Four estimates tested against bounds for a lattice exciton on a ring of eight sites

The bonds ⟨ij⟩ are 1–2, 1–8, 2–3, 3–4, 4–5, 5–6, 6–7, 7–8. An electron hops with amplitude −t and a hole with −t′. They have energy U on the same site and V on bonded sites. On which side of the lowest eigenvalue E₀ do the usual estimates from three moments of a state φ fall?
  (a) t = 2; t′ = 2; U = −12; V = −1; φ is built from a configuration of lowest energy
  (b) t = 1; t′ = 1; U = −3; V = 0; φ is built from a configuration of lowest energy
  (c) t = 1; t′ = 2; U = −2; V = −1; φ is built from a configuration of lowest energy

Bounds are rounded outwards (lower ones down, upper ones up), while estimates and Ritz values are rounded to the nearest. Percentages come from the rounded numbers as printed.

(a) Let ψ depend on the particles' sites, in the order named. No off-diagonal element is positive, so by Perron–Frobenius some ground state is nonnegative and has every symmetry. Up to the site permutations (1 2 3 4 5 6 7 8) and (1 3)(4 8)(5 7), the amplitudes (with their weights) are ψ₁ on [1,1] (8), ψ₂ on [1,2] (16), ψ₃ on [1,3] (16), ψ₄ on [1,4] (16), ψ₅ on [1,5] (8). The weight w counts the configurations that share an amplitude. H is symmetric for the squared norm Σ wψ², and ⟨H⟩ = Σ wψ(Hψ)/Σ wψ². On the amplitudes, H acts as
  (Hψ)₁ = −12ψ₁ − 8ψ₂
  (Hψ)₂ = −4ψ₁ − ψ₂ − 4ψ₃
  (Hψ)₃ = −4ψ₂ − 4ψ₄
  (Hψ)₄ = −4ψ₃ − 4ψ₅
  (Hψ)₅ = −8ψ₄

φ = (1, 0, 0, 0, 0) has Hφ = (−12, −4, 0, 0, 0) and H²φ = (176, 52, 16, 0, 0). Its means of H, H² and H³ are −96/8, 1408/8, −20224/8, so its energy is η = −12, with variance σ² = 32 and third central moment κ = 352. In the span of φ and Hφ, the Ritz values are η + y ± √(y² + σ²) with y = κ/(2σ²), here −13/2 ± √(121/4 + 32) ≈ −14.390, 1.390, and φ's squared overlap with the lower state is p = [1 + y/√(y² + σ²)]/2 ≈ 0.849.

For any positive ψ, the lowest level is a weighted average of the entry-by-entry ratios Hψ/ψ, as the overlap of ψ with that nonnegative ground state shows. So the least ratio is a lower bound (Barta), while ⟨H⟩ is an upper bound. ψ = (46, 15, 5, 2, 2) gives Hψ = (−672, −219, −68, −28, −16), with ratios of about −14.61, −14.6, −13.6, −14, −8. The least gives E₀ ≥ −336/23 ≥ −14.6087, and ⟨H⟩ = (−247296 − 52560 − 5440 − 896 − 256)/(16928 + 3600 + 400 + 64 + 32) ≤ −14.5761.

Hence −14.6087 ≤ E₀ ≤ −14.5761, a gap of 1.3% of the trial energy's depth below the best unsymmetrized configuration (at −12). Numerically (uncertified) E₀ ≈ −14.5846, so the lower bound has 74% of the slack.

Set against that enclosure, the estimates from φ (with the Ritz values and p unrounded) are
  Weinstein, η − σ: −17.657, below E₀
  Temple, η − σ²/(β − η) with the upper Ritz value for β: −14.390, above E₀
  Davidson, which multiplies the lower Ritz value's gain on η by 2 − p: −14.752, below E₀
  connected moments, η − σ⁴/κ: −14.909, below E₀
Temple's formula has returned the lower Ritz value, an upper bound: it needs a β that is at most the second level.

(b) Now
  (Hψ)₁ = −3ψ₁ − 4ψ₂
  (Hψ)₂ = −2ψ₁ − 2ψ₃
  (Hψ)₃ = −2ψ₂ − 2ψ₄
  (Hψ)₄ = −2ψ₃ − 2ψ₅
  (Hψ)₅ = −4ψ₄

φ = (1, 0, 0, 0, 0) has Hφ = (−3, −2, 0, 0, 0) and H²φ = (17, 6, 4, 0, 0). Its means of H, H² and H³ are −24/8, 136/8, −600/8, so η = −3, with σ² = 8 and κ = 24. The Ritz values are −3/2 ± √(9/4 + 8) ≈ −4.702, 1.702, and p ≈ 0.734.

ψ = (59, 30, 16, 10, 8) gives Hψ = (−297, −150, −80, −48, −40), with ratios of about −5.03, −5, −5, −4.8, −5. The least gives E₀ ≥ −297/59 ≥ −5.0339, and ⟨H⟩ = (−140184 − 72000 − 20480 − 7680 − 2560)/(27848 + 14400 + 4096 + 1600 + 512) ≤ −5.0128.

Hence −5.0339 ≤ E₀ ≤ −5.0128, a gap of 1.0% of the trial energy's depth below the best unsymmetrized configuration (at −3). Numerically E₀ ≈ −5.0136, so the lower bound has 96% of the slack.

Set against that enclosure, the estimates from φ (with the Ritz values and p unrounded) are
  Weinstein: −5.828, below E₀
  Temple: −4.702, above E₀
  Davidson: −5.154, below E₀
  connected moments: −5.667, below E₀

(c) Now
  (Hψ)₁ = −2ψ₁ − 6ψ₂
  (Hψ)₂ = −3ψ₁ − ψ₂ − 3ψ₃
  (Hψ)₃ = −3ψ₂ − 3ψ₄
  (Hψ)₄ = −3ψ₃ − 3ψ₅
  (Hψ)₅ = −6ψ₄

φ = (1, 0, 0, 0, 0) has Hφ = (−2, −3, 0, 0, 0) and H²φ = (22, 9, 9, 0, 0). Its means of H, H² and H³ are −16/8, 176/8, −784/8, so η = −2, with σ² = 18 and κ = 18. The Ritz values are −3/2 ± √(1/4 + 18) ≈ −5.772, 2.772, and p ≈ 0.559.

ψ = (52, 41, 27, 20, 18) gives Hψ = (−350, −278, −183, −135, −120), with ratios of about −6.73, −6.78, −6.78, −6.75, −6.67. The least gives E₀ ≥ −278/41 ≥ −6.7805, and ⟨H⟩ = (−145600 − 182368 − 79056 − 43200 − 17280)/(21632 + 26896 + 11664 + 6400 + 2592) ≤ −6.7574.

Hence −6.7805 ≤ E₀ ≤ −6.7574, a gap of 0.49% of the trial energy's depth below the best unsymmetrized configuration (at −2). Numerically E₀ ≈ −6.7575, so the lower bound has over 99% of the slack.

Set against that enclosure, the estimates from φ (with the Ritz values and p unrounded) are
  Weinstein: −6.243, above E₀
  Temple: −5.772, above E₀
  Davidson: −7.437, below E₀
  connected moments: −20.000, below E₀
Weinstein's interval η ± σ always holds some level, but here not the lowest.